Pairing of 20 active spin-½ fermions in an evenly spaced ladder of 6-fold levels: quasi-spin bounds

The model keeps six levels at ε = 0, 1, 2, 3, 4, 5 (in model units), with room for Ω = 3, 3, 3, 3, 3, 3 time-reversed pairs. All 20 spin-½ fermions are paired (seniority 0). With p_j pairs in level j, and S₊ = Σ S_j₊ creating a pair in any state,
H = 2 p₂ + 4 p₃ + 6 p₄ + 8 p₅ + 10 p₆ − G S₊S₋, G = 0.3.
Bound the lowest energy E in this sector.

Bounds are rounded outwards (lower ones down, upper ones up), and the terms that go into them to the safe side. Gaps come from the printed numbers, unless stated otherwise.

The levels are quasi-spins 3/2, 3/2, 3/2, 3/2, 3/2, 3/2, with S_j₊S_j₋ = p_j(Ω_j − p_j + 1). The Fermi sea p = (3, 3, 3, 1, 0, 0) gives E ≤ 24 − 0.3·(3·1 + 3·1 + 3·1 + 1·3) = 20.4. The total quasi-spin is ≤ 9, so its Casimir gives S₊S₋ ≤ 10·9 = 90 and E ≥ 24 − 0.3·90 = −3. The state φ that attains 90 fills each level to 5/9, and has energy (5/9)·90 − 27 ≤ 23.00.

Schur complement. The state φ draws 10 of 18 places without replacement, so its energy variance is (10·8/17)·[660/18 − (90/18)²] ≤ 54.902. Orthogonal to φ the quasi-spin is ≤ 8, so S₊S₋ ≤ 9·8 and H ≥ 24 − 0.3·72 = 2.4. The lower root of (23 − E)(2.4 − E) = 54.902 gives E ≥ 0.01.

Pair vibrations (RPA). Close the lowest three levels, with nine pairs and energy 18. Let b = S_j₋/√Ω_j above and S_j₊/√Ω_j below. Then b†b is at most the number of excitations and [b, b†] ≤ 1, so Bogoliubov's sum of squares for true bosons, if stable, still bounds H from below. Give the bosons the coupling 0.1, and bound the other 0.2 of G by the Casimir. The modes solve
3/z + 3/(z − 2) + 3/(z − 4) + 3/(6 − z) + 3/(8 − z) + 3/(10 − z) = 1/0.1.
At z = 5.337 the left side is at most 0.56212 + 0.89902 + 2.24383 + 4.52489 + 1.12655 + 0.64337 < 1/0.1, so this chemical potential is stable, and the roots below that are ≤ 0.266, 2.342 and 4.663. Their shifts from the closed levels give the zero-point energy, and the extra pair counts at the chemical potential, so E ≥ 18 + 5.337 − (0.266 − 0) − (2.342 − 2) − (4.663 − 4) − 0.2·90 ≥ 4.06.

Two-level pieces. Write H as a sum of five pieces, each with one step of the spectrum and a share of G, so that E is at least the sum of their minima. With q pairs above level k, a piece is tridiagonal in q, for two quasi-spins that Perron–Frobenius makes maximal.
k | piece | quasi-spins | q | lowest ≥
1 | 2 q − 0.003 S₊S₋ | 3/2, 15/2 | 7 to 10 | 13.801
2 | 2 q − 0.075 S₊S₋ | 3, 6 | 4 to 10 | 3.992
3 | 2 q − 0.099 S₊S₋ | 9/2, 9/2 | 1 to 9 | −1.547
4 | 2 q − 0.093 S₊S₋ | 6, 3 | 0 to 6 | −4.197
5 | 2 q − 0.03 S₊S₋ | 15/2, 3/2 | 0 to 3 | −1.888
Piece 1 has diagonal (13.802, 15.796, 17.802, 19.82) and off-diagonal −0.003·(√192, √252, √180). Shifted by −13.801, its pivots are 0.00100, 0.267, 3.99, 6.0 > 0.
Piece 2 has diagonal (4.85, 6.25, 7.95, 9.95, 12.25, 14.85, 17.75) and off-diagonal −0.075·(√240, √420, √504, √480, √360, √180). Shifted by −3.992, its pivots are 0.858, 0.685, 0.507, 0.366, 0.875, 8.54, 14 > 0.
Piece 5 has diagonal (−1.8, 0.02, 1.96, 4.02) and off-diagonal −0.03·(√180, √252, √192). Shifted by 1.888, its pivots are 0.0880, 0.0671, 0.468, 5.5 > 0.
Summing all five, E ≥ 10.16.

Barta. No off-diagonal element of H is positive, so E is at least the least local energy Hψ/ψ of any ψ > 0. With the amplitude Π x_j^p_j on each placement of the 10 pairs, Hψ/ψ = Σ 2ε_j p_j − G[10 + (Σ p_j/x_j)(Σ (Ω_j − p_j) x_j)]. For x = 1, 0.822, 0.717, 0.451, 0.292, 0.264, the five lowest of the 546 fillings p and the highest are
(0, 1, 0, 3, 3, 3): 74 − 0.3·(10 + 29.5061·6.795) ≥ 10.85
(1, 0, 0, 3, 3, 3): 72 − 0.3·(10 + 29.29·6.617) ≥ 10.85
(3, 3, 0, 1, 3, 0): 36 − 0.3·(10 + 19.141·3.845) ≥ 10.92
(3, 3, 3, 1, 0, 0): 24 − 0.3·(10 + 13.052·2.57) ≥ 10.93
(3, 3, 0, 2, 2, 0): 34 − 0.3·(10 + 17.934·3.686) ≥ 11.16
(0, 2, 3, 2, 0, 3): 58 − 0.3·(10 + 22.416·5.149) ≥ 20.37
So E ≥ 10.85.

The projected BCS state (S₁₊ + 0.75 S₂₊ + 0.52 S₃₊ + 0.33 S₄₊ + 0.22 S₅₊ + 0.15 S₆₊)¹⁰|0⟩/10! has a squared norm of about 0.0230, the t¹⁰ coefficient of (1 + t)³ (1 + 0.5625 t)³ (1 + 0.2704 t)³ (1 + 0.1089 t)³ (1 + 0.0484 t)³ (1 + 0.0225 t)³. It has ⟨p⟩ ≈ 2.71, 2.52, 2.12, 1.41, 0.812, 0.427 and, from unrounded values, Σ 2ε_j⟨p_j⟩ ≤ 32.754 and ⟨S₊S₋⟩ ≥ 63.6481, so E ≤ 32.754 − 0.3·63.6481 ≤ 13.660. Barta's least and greatest local energies Hψ/ψ for a converged ψ > 0 (546 components, 30 ms) give 13.627 ≤ E ≤ 13.628, with ⟨p⟩ ≈ 2.71, 2.52, 2.13, 1.42, 0.779, 0.437. That upper bound is a gain of 6.772 on the sea, of which this projected state misses 0.47%.

The column G = 0.3 gives the gap from each lower bound above to 13.628, as a share of that gain. The other two use their own gains, and retuned, unrounded bounds.
method | G = 0.075 | G = 0.3 | G = 1.2 | time
Casimir | 2835% | 246% | 33% | <1 ms
Schur | 3189% | 201% | 11% | <1 ms
bosons | 45% | 141% | 23% | 0.2 s
two-level pieces | 447% | 51% | 2.2% | 0.2 s
Barta | 319% | 41% | 1.8% | 50 ms